Casimir inequalities for the spin-(2, 1, 1) Heisenberg twisted AB₂ chain

Each cell n ∈ ℤ has spins aₙ, bₙ and cₙ of lengths 2, 1 and 1 (ħ = 1), and

H = Σₙ [4 (aₙ·bₙ + cₙ·aₙ₊₁) + 3 (aₙ·cₙ + bₙ·aₙ₊₁)].

Bound the ground-state energy per cell, e, in exact rationals by adding angular momenta.

Bounds and percentage ranges are rounded outwards (lower ends down, upper ends up), but a fraction's decimal after ≈ is rounded to the nearest. The gap and percentages come from the printed bounds.

Averaged over n, let x = ⟨aₙ·bₙ + cₙ·aₙ₊₁⟩/2 and y = ⟨aₙ·cₙ + bₙ·aₙ₊₁⟩/2, so that e = 8x + 6y. A block here is two groups of spins, with one coupling inside each and one between them. The pairs in a group of total length A add up to [A(A + 1) − Σs(s + 1)]/2, and groups of lengths A ≥ B have a scalar product in [−B(A + 1), AB]. A block's lowest level, averaged over its images under the lattice's symmetries, is a linear inequality on the means, and a linear program combines these.

Single bonds give x ≥ −3 and y ≥ −3, so e ≥ −24 − 18 = −42.

Blocks of three spins:
- b₁·(a₁ + a₂) ≥ −1×(4 + 1), so x + y ≥ −5 (the last optimum had −6).
Then e = 2x + 6(x + y) ≥ −6 − 30 = −36. An optimal point is x = −3, y = −2. Such blocks of four, five or six gain nothing in x and y alone.

All two-group blocks of up to six among seven consecutive spins (ordered a₁, b₁, c₁, a₂, …), with 12 unknowns, stay at −36.

From above, take products of blocks in which two groups at full length are coupled to their least total spin. The projection theorem gives the moments, and a bond between blocks has their product. Periods of 1, 2 and 3 cells were searched.
- Single spins, repeated every cell: point a₁ up and b₁, c₁ down. Then x = −2 and y = −2, so e ≤ −28.
- Pairs: nothing lower was found.
- Up to five spins, repeated every three cells: couple a₁ + a₂ (spin 4) with b₁ + c₁ (spin 2) to total spin 2, pointing up, so that, for example, ⟨a₁·b₁⟩ = −5/2, ⟨aᶻ₁⟩ = 5/3 and ⟨bᶻ₁⟩ = −2/3; couple b₂ + c₂ + b₃ + c₃ (spin 4) with a₃ to total spin 2, pointing down, so that, for example, ⟨b₂·a₃⟩ = −5/2, ⟨bᶻ₂⟩ = −5/6 and ⟨aᶻ₃⟩ = 4/3. Then x = (−4×5/2 − 2×25/18)/6 = −115/54 and y = (−4×5/2 − 2×25/18)/6 = −115/54, so e ≤ −805/27 ≈ −29.8148.

Numerically, weighted clusters of 7 spins certify e ≥ −34.142 (0.1 s for the best cluster tried), and a matrix-product state of bond dimension 32 certifies e ≤ −33.445 (1 s). The gap between the rational bounds −36 and −805/27 is 6.185, about 18% of |e| ≈ 33.445. By the numerical bounds, the rational lower bound's own error is 30 to 42% of that gap.

The matrix-product state has x = −2.4949 and y = −2.2477 (uncertified). Its excess over −36, which includes its own error, is the sum of each inequality's slack times its multiplier:

inequality | slack | multiplier | product
x ≥ −3 | 0.5051 | 2 | 1.0102
x + y ≥ −5 | 0.2574 | 6 | 1.5444

These products, from the rounded means, add up to 2.5546.

With coupling J on the y bonds, e = 8x + 2Jy. The inequalities above give:

J | optimal x, y | e ≥
0 to 4 | −3, −2 | −24 − 4J
4 to 16 | −2, −3 | −16 − 6J